A Delsarte–Yudin test of an eigenspace embedding of the block graph of a Steiner system S(2, 3, 13) with all antipodes as a ground state of 1/(r² + 1)² on S¹²

N = 52 classical particles lie on the unit sphere in ℝ¹³, and r is the chord between two. The energy E sums 1/(r² + 1)² over all 1326 pairs, and E₀ is its minimum. The candidate is the vertices of the block graph of a Steiner system S(2, 3, 13), which is distance-regular with intersection array {15, 6; 1, 9}, projected on the eigenspace −3 of its adjacency matrix and normalized, together with their negatives.

Bounds are rounded outwards (lower ones down, upper ones up). Unlike other decimals, differences from a bound (also as percentages) use its printed value.

A vertex has 15, 10 others at graph distances 1, 2. The eigenvalue equation for the inner products t_i at distance i reads 15t₁ = −3, 1 + 8t₁ + 6t₂ = −3t₁, so they are −1/5, 1/5. Their squares sum to 2 over all vertices, which confirms the dimension 26/2 = 13. The negatives repeat each count with the opposite sign.

With t = x·y = 1 − r²/2, a pair has f(t) = 1/(3 − 2t)². The zonal polynomials of S¹² are P₁ = t, P₂ = (13t² − 1)/12, P₃ = (5t³ − t)/4, P₄ = (85t⁴ − 30t² + 1)/56, … Decimals are calculated from unrounded values, and then rounded.
t | partners n | f | P₂ | P₃ | P₄
−1 | 1 | 1/25 | 1 | −1 | 1
−1/5 | 25 | 25/289 | −1/25 | 1/25 | −1/875
1/5 | 25 | 25/169 | −1/25 | −1/25 | −1/875
So E/N = ½ Σ n f = 7205091/2442050. The candidate's structure factors S_k = 1 + Σ n P_k are S₁ = 0, S₂ = 0, S₃ = 0, S₄ = 68/35, so it's a 3-design. Any configuration's S_k are sums of squares, and for h = Σ c_k P_k,
2E/N = 52c₀ − h(1) + Σ n (f − h) + Σ_(k≥1) c_k S_k.
A bound needs h ≤ f and c₁, c₂, … ≥ 0.

Interpolating f at its own −1, −1/5, −1/5, 1/5, 1/5 gives Newton coefficients 1/25, 84/1445, 268/4913, 51840/830297, 0.063777, and h = 0.123715 + 0.175794 P₁ + 0.161236 P₂ + 0.111174 P₃ + 0.0420178 P₄. It proves E₀/N ≥ 2.9096, and misses the candidate by (c₄S₄)/2 ≈ 0.0408.

In an ideal 3-design, the 51 partners would have Σt = −1, Σt² = 3, Σt³ = −1. Gauss quadrature puts them at the roots of 19t² + 6t − 1, that is at −0.4364, 0.1206, with weights 12.84, 38.16. Let h touch f nearby. The divided differences of f at −3/7, −3/7, 1/7, 1/7 are
order 0: 49/729, 49/729, 49/361, 49/361
order 1: 1372/19683, 31556/263169, 1372/6859
order 2: 0.0878551, 0.140212
order 3: 0.0916254
Newton's products expand as
t + 3/7 = 3/7 + P₁
(t + 3/7)² = 166/637 + (6/7) P₁ + (12/13) P₂
(t + 3/7)²(t − 1/7) = 128/4459 + (64/245) P₁ + (60/91) P₂ + (4/5) P₃
So h = 0.122614 + 0.168944 P₁ + 0.141509 P₂ + 0.0733003 P₃. The slack f − h = (9604/135005697)(t + 3/7)²(t − 1/7)²(2445 − 1288t)/(3/2 − t)² is nonnegative on [−1, 1). Hence E₀/N ≥ (52c₀ − h(1))/2 ≈ (52 × 0.122614 − 0.506367)/2, and
2.9347 ≤ E₀/N ≤ 2.9505.

These bounds differ by 0.0158, which is 7.0% of the 0.227 saved over random positions. Of the slack, 57.9% comes from t = −1, 32.6% from t = −1/5 and 9.5% from t = 1/5. The candidate is not a ground state: numerical descent reaches a verified E/N ≤ 2.9378, which is below the candidate's E/N by 0.0126, or 80% of the gap. So 2.9347 ≤ E₀/N ≤ 2.9378.

Lower degrees give 2.76 (degree 1, contacts at −0.02) and 2.877 (degree 2, contacts at −1, 0.04).